An exciton in a spherical nanocrystal with an ionized donor

An electron (1) and a hole (2) have the mass ratio m₂/m₁ = 4. In excitonic units, without image forces, H = −0.4∇₁² − 0.1∇₂² − 2/r₁ + 2/r₂ − 1/r₁₂, in the continuum ball r < 1, with ψ = 0 at its wall. Enclose E, the lowest L = 0 level.

Bounds are rounded outwards (lower ones, floors and orbital energies down, and upper ones and Ritz values up). Gaps and differences come from the printed numbers.

With T₁ and T₂ the kinetic terms, 0.3T₁ + 0.03T₂ − 1/r₁₂ is hydrogen-like with 1/μ = 0.246, so it's at least −μ/2 ≥ −2.04. The rest, with 0.7T₁ and 0.97T₂, has independent particles. Their orbitals, bounded by local energies and named as in hydrogen, put floors under the first levels. The last column is an estimate from above, from the largest basis below.
level | orbitals | their energies | floor | Ritz value
1 | 1s 1s | −3.35, 4.80 | −0.59 | 1.47
2 | 1s 2s | −3.35, 9.08 | 3.69 | 5.55
3 | 2p 2p | 1.77, 5.36 | 5.09 | 7.75
4 | 2s 1s | 4.54, 4.80 | 7.30 | 11.36
5 | 1s 3s | −3.35, 14.85 | 9.46 | 12.61
Given a floor ρ under level 2, Temple's inequality is E ≥ ⟨H⟩ − variance/(ρ − ⟨H⟩) for ⟨H⟩ < ρ. Lehmann's method optimizes it, and can use any later floor that exceeds the previous level's Ritz value, as at level 2.

Let x₁, x₂ and x₁₂ be the distances in units of the radius. Trial functions are (1 − x₁)(1 − x₂) times a polynomial Q in them.
Q = 1 has, in the unit ball, ⟨−½∇₁²⟩ = 5, ⟨−½∇₂²⟩ = 5, ⟨1/x₁⟩ = 5/2, ⟨1/x₂⟩ = 5/2 and ⟨1/x₁₂⟩ = 25/14. In H these count 0.8, 0.2, −2, 2 and −1 times. So ⟨H⟩ ≈ 4.000 + 1.000 − 5.000 + 5.000 − 1.786, and E ≤ 3.22. With variance 29.15, Temple subtracts 29.15/0.476: E ≥ −58.1, which is weaker than level 1's floor.
Q = 2 − 2x₁ + 4x₂ − x₁₂ has ⟨−½∇₁²⟩ = 47157/8290, ⟨−½∇₂²⟩ = 25311/4145, ⟨1/x₁⟩ = 25003/8290, ⟨1/x₂⟩ = 15931/8290 and ⟨1/x₁₂⟩ = 15373/8290. So ⟨H⟩ ≈ 4.551 + 1.221 − 6.032 + 3.843 − 1.854, and E ≤ 1.73. With variance 7.756, Temple subtracts 7.756/1.961: E ≥ −2.23, which is weaker than level 1's floor.
Q = 2 − 6x₁ + 21x₂ − 3x₁₂ + 6x₁² − 10x₁x₂ − 3x₂² − x₁x₁₂ − 4x₂x₁₂ + 2x₁₂² has ⟨−½∇₁²⟩ ≈ 6.28078, ⟨−½∇₂²⟩ ≈ 6.48343, ⟨1/x₁⟩ ≈ 3.28933, ⟨1/x₂⟩ ≈ 1.82619 and ⟨1/x₁₂⟩ ≈ 1.88574. So ⟨H⟩ ≈ 5.025 + 1.297 − 6.579 + 3.652 − 1.886, and E ≤ 1.51. With variance 1.943, Temple subtracts 1.943/2.181: E ≥ 0.61.

All Q up to a given degree, with gaps relative to ⟨1/r₁₂⟩ ≈ 1.84:
degree | functions | level whose floor is used | Lehmann lower | Ritz upper | relative gap | seconds, given the integrals
0 | 1 | 2 | −58 | 3.3 | 33 | 0.006
1 | 4 | 2 | −1.7 | 1.72 | 1.9 | 0.006
2 | 10 | 2 | 0.92 | 1.505 | 0.32 | 0.006
3 | 20 | 2 | 1.400 | 1.4673 | 0.037 | 0.008
4 | 35 | 2 | 1.4564 | 1.46435 | 0.0043 | 0.008
5 | 56 | 2 | 1.46332 | 1.464064 | 4.0e-4 | 0.008
7 | 120 | 2 | 1.464025 | 1.4640475 | 1.2e-5 | 0.01
9 | 220 | 2 | 1.4640434 | 1.4640473 | 2.1e-6 | 0.04
The first of these printed bounds to beat the floor −0.59 is at degree 2.

At degree 5, keeping only some powers of x₁₂, with the best Ritz value standing for E:
powers | functions | Lehmann | Ritz | E − Lehmann | Ritz − E
0 only | 21 | 1.10 | 1.544 | 0.36 | 0.080
0, 2, 4 | 34 | 1.17 | 1.478 | 0.29 | 0.014
0, 1 | 36 | 1.35 | 1.4709 | 0.11 | 0.0069

The best function's kinetic energies are 5.054 and 1.319, and the central charge contributes −6.645 and 3.580 (uncertified). As the radius varies:
radius | lower | upper
0.6 | 8.8910 | 8.8911
0.8 | 3.7314 | 3.7315
1 | 1.4640 | 1.4641
1.2 | 0.2928 | 0.2929